Ground state of a quantum graph with two independent loops and four Dirichlet ends

The wires are AB, BC, BD, CE, CF, DE, DG, FH, GH, EO, FO, GO, HO of length 1. On each, the Hamiltonian is −d²/dx². At an end marked O, ψ = 0. At the vertices A to H, ψ is continuous and its outgoing slopes add up to zero. Bound the lowest level λ₁.

Bounds are rounded outwards (lower ones down, upper ones up), and the tabulated energies are rounded up. Gaps come from the printed bounds.

The total length is 13, and cutting AB would isolate a part from O, so rearrangement onto an interval with one free end gives λ₁ ≥ π²/676 ≥ 0.0146.

The torsion function w solves −w″ = 1. Its vertex values, named after the vertices, obey Σ(own − neighbour's)/ℓ = Σℓ/2, summed over a vertex's wires, of lengths ℓ:

2A − 2B = 1
−2A + 6B − 2C − 2D = 3
−2B + 6C − 2E − 2F = 3
−2B + 6D − 2E − 2G = 3
−2C − 2D + 6E = 3
−2C + 6F − 2H = 3
−2D + 6G − 2H = 3
−2F − 2G + 6H = 3

So (A, B, C, D, E, F, G, H) = (219, 200, 162, 162, 127, 102, 102, 87)/38.

wire | ℓ | w, with x from the first end | maximum | ∫w | ∫w²
AB | 1 | 219/38 − x²/2 | 219/38 at A | 5.5965 | 31.343
BC | 1 | 100/19 − x/2 − x²/2 | 100/19 at B | 4.8465 | 23.573
BD | 1 | 100/19 − x/2 − x²/2 | 100/19 at B | 4.8465 | 23.573
CE | 1 | 81/19 − 8x/19 − x²/2 | 81/19 at C | 3.8860 | 15.173
CF | 1 | 81/19 − 41x/38 − x²/2 | 81/19 at C | 3.5570 | 12.862
DE | 1 | 81/19 − 8x/19 − x²/2 | 81/19 at D | 3.8860 | 15.173
DG | 1 | 81/19 − 41x/38 − x²/2 | 81/19 at D | 3.5570 | 12.862
FH | 1 | 51/19 + 2x/19 − x²/2 | 2.690 at x = 2/19 | 2.5702 | 6.620
GH | 1 | 51/19 + 2x/19 − x²/2 | 2.690 at x = 2/19 | 2.5702 | 6.620
EO | 1 | 127/38 − 54x/19 − x²/2 | 127/38 at E | 1.7544 | 4.010
FO | 1 | 51/19 − 83x/38 − x²/2 | 51/19 at F | 1.4254 | 2.634
GO | 1 | 51/19 − 83x/38 − x²/2 | 51/19 at G | 1.4254 | 2.634
HO | 1 | 87/38 − 34x/19 − x²/2 | 87/38 at H | 1.2281 | 1.946

For a positive function, the least value of −w″/w is a lower bound (Barta), so λ₁ ≥ 1/max w ≥ 0.1735. As a trial state, w gives λ₁ ≤ ∫w/∫w² ≈ 41.149/159.02, at most 0.2588.

A bound on λ₂ comes from the trace of the Green function. Between vertices it is the inverse R of the conductance matrix, and 304R has the lower triangle

A: 624
B: 320 320
C: 168 168 225
D: 168 168 111 225
E: 112 112 112 112 176
F: 72 72 91 53 48 153
G: 72 72 53 91 48 39 153
H: 48 48 48 48 32 64 64 144

Setting ψ = 0 at all vertices lowers no level, and reduces Σ1/λₙ by T = Σℓ(Rᵤᵤ + Rᵤᵥ + Rᵥᵥ)/3 = (1264 + 713 + 713 + 513 + 469 + 513 + 469 + 361 + 361 + 176 + 153 + 153 + 144)/912 = 3001/456. It leaves the lowest levels π² and π². So 1/λ₁ ≤ T + 1/π², or λ₁ ≥ 0.1496, and 1/λ₂ ≤ T + 2/π² − 1/0.2588, or λ₂ ≥ 0.342.

With more digits, the energy of w is 41.1491/159.022 ≈ 0.25876, and its variance is 13/159.022 − 0.25876² ≈ 0.01479. Temple's bound is 0.25876 − 0.01479/(0.342 − 0.25876), so λ₁ ≥ 0.0810, no better than Barta's 0.1735. Each further step solves −v″ = w and replaces w by v. The table gives its energy and variance, and Temple's bound both with λ₂ ≥ 0.342 and with λ₂ ≥ 1.07, which an exact count of levels proves.

step | upper | variance | lower, with 0.342 | with 1.07 | smaller gap/upper | time so far
1 | 0.2588 | 0.01479 | 0.0810 | 0.2405 | 7.1% | <1 ms
2 | 0.250406 | 0.00037 | 0.24636 | 0.24995 | 0.18% | 2 ms
3 | 0.2499881 | 1.96×10⁻⁵ | 0.249775 | 0.249964 | 0.0096% | 4 ms
4 | 0.24996567 | 1.05×10⁻⁶ | 0.2499542 | 0.2499643 | 0.00055% | 6 ms